A Bose mixture of 4 + 5 particles with masses 1 and 5

In the 3D continuum (ħ = 1), 4 bosons A of mass 1 and 5 bosons B of mass 5 attract through −g/r, with g = 1 for AA, 1 for BB and 4 for AB. Bound the lowest energy E at zero total momentum.

Final and intermediate bounds are rounded outwards (lower ones down, upper ones up). Gaps come from the printed bounds.

1. Sharing the kinetic energy. Give like pairs k = (pᵢ − pⱼ)/2, and unlike ones, with i in A, k = xpᵢ − ypⱼ, where x + y = 1. Each k is conjugate to its pair's separation, so if the kinetic energy is Σ ak², H is a sum of hydrogen atoms, each at least −g²/(4a). Let S and S′ be each species' sum of p², and ±Q its total momentum. Then Σ k² is (4S − Q²)/4 over AA, (5S′ − Q²)/4 over BB, and 5x²S + 4y²S′ + 2xyQ² over AB. Matching the kinetic energy fixes the three a. The best x below comes from a scan.
x = 5/6: (2/29)(4S − Q²)/4 + (2/29)(5S′ − Q²)/4 + (18/145)(125S/36 + S′/9 + 5Q²/18) = S/2 + S′/10,
so E ≥ −(6·1²/(2/29) + 10·1²/(2/29) + 20·4²/(18/145))/4 = −6322/9 ≥ −702.5.
x = 0.7: (394/2209)(4S − Q²)/4 + (466/11045)(5S′ − Q²)/4 + (290/2209)(2.45S + 0.36S′ + 0.42Q²) = S/2 + S′/10,
so E ≥ −(6·1²/(394/2209) + 10·1²/(466/11045) + 20·4²/(290/2209))/4 ≥ −677.1.

2. Local energy. For ψ > 0, E is at least the least Hψ/ψ (Barta). Take a product of e^(−cr) over pairs, with c = μg and μ the reduced mass. Every 1/r cancels, each pair leaves −c²/(2μ), and each angle leaves −w cos θ, with w the product of the corner's two c over its mass. Maximize each triangle's three angles together. With unit vectors eᵢ along the opposite sides, taken round the triangle, Σ wᵢ cos θᵢ = w₁w₂w₃(Σ 1/wᵢ² − |Σ eᵢ/wᵢ|²)/2. Drop the square, unless one 1/w outweighs the other two: then the maximum is on a line, the two larger w less the smallest. Here c = 1/2 for AA, 5/2 for BB and 10/3 for AB, and the pairs leave −6·(1/4) − 10·(5/4) − 20·(20/3) = −442/3.
Four triangles AAA: w = 1/4, 1/4, 1/4 give at most 3·(1/4)/2 = 0.375
30 triangles AAB: w = 5/3, 5/3, 20/9 give at most ((20/9)·(5/3)/(5/3) + (20/9)·(5/3)/(5/3) + (5/3)·(5/3)/(20/9))/2 ≤ 2.848
40 triangles ABB: w = 100/9, 5/3, 5/3 give at most ((100/9)·(5/3)/(5/3) + (100/9)·(5/3)/(5/3) + (5/3)·(5/3)/(100/9))/2 ≤ 11.24
Ten triangles BBB: w = 5/4, 5/4, 5/4 give at most 3·(5/4)/2 = 1.875
So E ≥ −442/3 − 4·0.375 − 30·2.848 − 40·11.24 − 10·1.875 ≥ −702.7.

3. Product states. Any state bounds E from above, by −V²/(4T) after the best dilation, where V is its attraction and T its kinetic energy less the centre of mass's. N particles of mass m add N(1/m − 1/29)⟨p²⟩/2 to T. Clouds from e^(−ar) and e^(−br) have ⟨1/r₁₂⟩ = ab(a² + 3ab + b²)/(a + b)³, which is 5a/8 at a = b. For e^(−ar²/2) and e^(−br²/2) it's 2√(ab/(π(a + b))). T is 56/29 of an A's ⟨p²⟩ plus 12/29 of a B's.
With A in e^(−4r) and B in e^(−7r), T = (56/29)·16 + (12/29)·49 = 1484/29 and V = 6·5·4/8 + 10·5·7/8 + 80·4·7·(4² + 3·4·7 + 7²)/11³ ≥ 309.50. So E ≤ −309.50²/(4·(1484/29)) ≤ −467.9.
With A in e^(−3r²/2) and B in e^(−4r²), T = 1.5·((56/29)·3 + (12/29)·8) = 396/29 and V = (2/√π)(6·√(3/2) + 10·√4 + 80·√(24/11)) ≥ 164.19. So E ≤ −164.19²/(4·(396/29)) ≤ −493.5.

Result: −677.1 ≤ E ≤ −493.5. Relative to the trial state's total binding, 493.5, the gaps are 42.4% (shared kinetic energy at x = 5/6), 37.2% (shared kinetic energy at x = 0.7) and 42.4% (local energy). Alone, each species' energy is at least −N²(N − 1)mg²/16 (Hall–Post), or −3 − 125/4 in all, so mixing gains at least 459.2.

Second case. 4 bosons A of mass 1 and 5 bosons B of mass 5 attract through −g/r, with g = 4 for AA, 1 for BB and 2 for AB.

1. Sharing the kinetic energy.
x = 5/6: (2/29)(4S − Q²)/4 + (2/29)(5S′ − Q²)/4 + (18/145)(125S/36 + S′/9 + 5Q²/18) = S/2 + S′/10,
so E ≥ −(6·4²/(2/29) + 10·1²/(2/29) + 20·2²/(18/145))/4 = −19633/36 ≥ −545.4.
x = 0.68: (2654/13689)(4S − Q²)/4 + (2506/68445)(5S′ − Q²)/4 + (3625/27378)(2.312S + 0.4096S′ + 0.4352Q²) = S/2 + S′/10,
so E ≥ −(6·4²/(2654/13689) + 10·1²/(2506/68445) + 20·2²/(3625/27378))/4 ≥ −343.2.

2. Local energy. Here c = 2 for AA, 5/2 for BB and 5/3 for AB, and the pairs leave −6·4 − 10·(5/4) − 20·(5/3) = −419/6.
Four triangles AAA: w = 4, 4, 4 give at most 3·4/2 = 6
30 triangles AAB: w = 10/3, 10/3, 5/9 give at most 10/3 + 10/3 − 5/9 ≤ 6.112
40 triangles ABB: w = 25/9, 5/6, 5/6 give at most ((25/9)·(5/6)/(5/6) + (25/9)·(5/6)/(5/6) + (5/6)·(5/6)/(25/9))/2 ≤ 2.903
Ten triangles BBB: w = 5/4, 5/4, 5/4 give at most 3·(5/4)/2 = 1.875
So E ≥ −419/6 − 4·6 − 30·6.112 − 40·2.903 − 10·1.875 ≥ −412.1.

3. Product states. T is 56/29 of an A's ⟨p²⟩ plus 12/29 of a B's.
With A in e^(−3r) and B in e^(−5r), T = (56/29)·9 + (12/29)·25 = 804/29 and V = 24·5·3/8 + 10·5·5/8 + 40·3·5·(3² + 3·3·5 + 5²)/8³ ≥ 168.82. So E ≤ −168.82²/(4·(804/29)) ≤ −256.9.
With A in e^(−3r²/2) and B in e^(−7r²/2), T = 1.5·((56/29)·3 + (12/29)·7) = 378/29 and V = (2/√π)(24·√(3/2) + 10·√(7/2) + 40·√2.1) ≥ 119.68. So E ≤ −119.68²/(4·(378/29)) ≤ −274.7.

Result: −343.2 ≤ E ≤ −274.7. Relative to the trial state's total binding, 274.7, the gaps are 98.5% (shared kinetic energy at x = 5/6), 24.9% (shared kinetic energy at x = 0.68) and 50.0% (local energy). Alone, each species' energy is at least −N²(N − 1)mg²/16 (Hall–Post), or −48 − 125/4 in all, so mixing gains at least 195.4.

Third case. 4 bosons A of mass 1 and 5 bosons B of mass 5 attract through −g/r, with g = 1 for AA, 3 for BB and 1 for AB.

1. Sharing the kinetic energy.
x = 5/6: (2/29)(4S − Q²)/4 + (2/29)(5S′ − Q²)/4 + (18/145)(125S/36 + S′/9 + 5Q²/18) = S/2 + S′/10,
so E ≥ −(6·1²/(2/29) + 10·3²/(2/29) + 20·1²/(18/145))/4 = −6989/18 ≥ −388.3.
x = 0.85: (514/9409)(4S − Q²)/4 + (3346/47045)(5S′ − Q²)/4 + (1160/9409)(3.6125S + 0.09S′ + 0.255Q²) = S/2 + S′/10,
so E ≥ −(6·1²/(514/9409) + 10·3²/(3346/47045) + 20·1²/(1160/9409))/4 ≥ −384.4.

2. Local energy. Here c = 1/2 for AA, 15/2 for BB and 5/6 for AB, and the pairs leave −6·(1/4) − 10·(45/4) − 20·(5/12) = −367/3.
Four triangles AAA: w = 1/4, 1/4, 1/4 give at most 3·(1/4)/2 = 0.375
30 triangles AAB: w = 5/12, 5/12, 5/36 give at most 5/12 + 5/12 − 5/36 ≤ 0.6945
40 triangles ABB: w = 25/36, 5/4, 5/4 give at most ((5/4)·(5/4)/(25/36) + (5/4)·(25/36)/(5/4) + (5/4)·(25/36)/(5/4))/2 ≤ 1.820
Ten triangles BBB: w = 45/4, 45/4, 45/4 give at most 3·(45/4)/2 ≤ 16.88
So E ≥ −367/3 − 4·0.375 − 30·0.6945 − 40·1.820 − 10·16.88 ≥ −386.3.

3. Product states. T is 56/29 of an A's ⟨p²⟩ plus 12/29 of a B's.
With A in e^(−3r) and B in e^(−13r), T = (56/29)·9 + (12/29)·169 = 2532/29 and V = 6·5·3/8 + 30·5·13/8 + 20·3·13·(3² + 3·3·13 + 13²)/16³ ≥ 311.17. So E ≤ −311.17²/(4·(2532/29)) ≤ −277.2.
With A in e^(−r²/2) and B in e^(−19r²/2), T = 1.5·(56/29 + (12/29)·19) = 426/29 and V = (2/√π)(6·√(1/2) + 30·√(19/2) + 20·√0.95) ≥ 131.12. So E ≤ −131.12²/(4·(426/29)) ≤ −292.5.

Result: −384.4 ≤ E ≤ −292.5. Relative to the trial state's total binding, 292.5, the gaps are 32.8% (shared kinetic energy at x = 5/6), 31.4% (shared kinetic energy at x = 0.85) and 32.1% (local energy). Alone, each species' energy is at least −N²(N − 1)mg²/16 (Hall–Post), or −3 − 1125/4 in all, so mixing gains at least 8.2.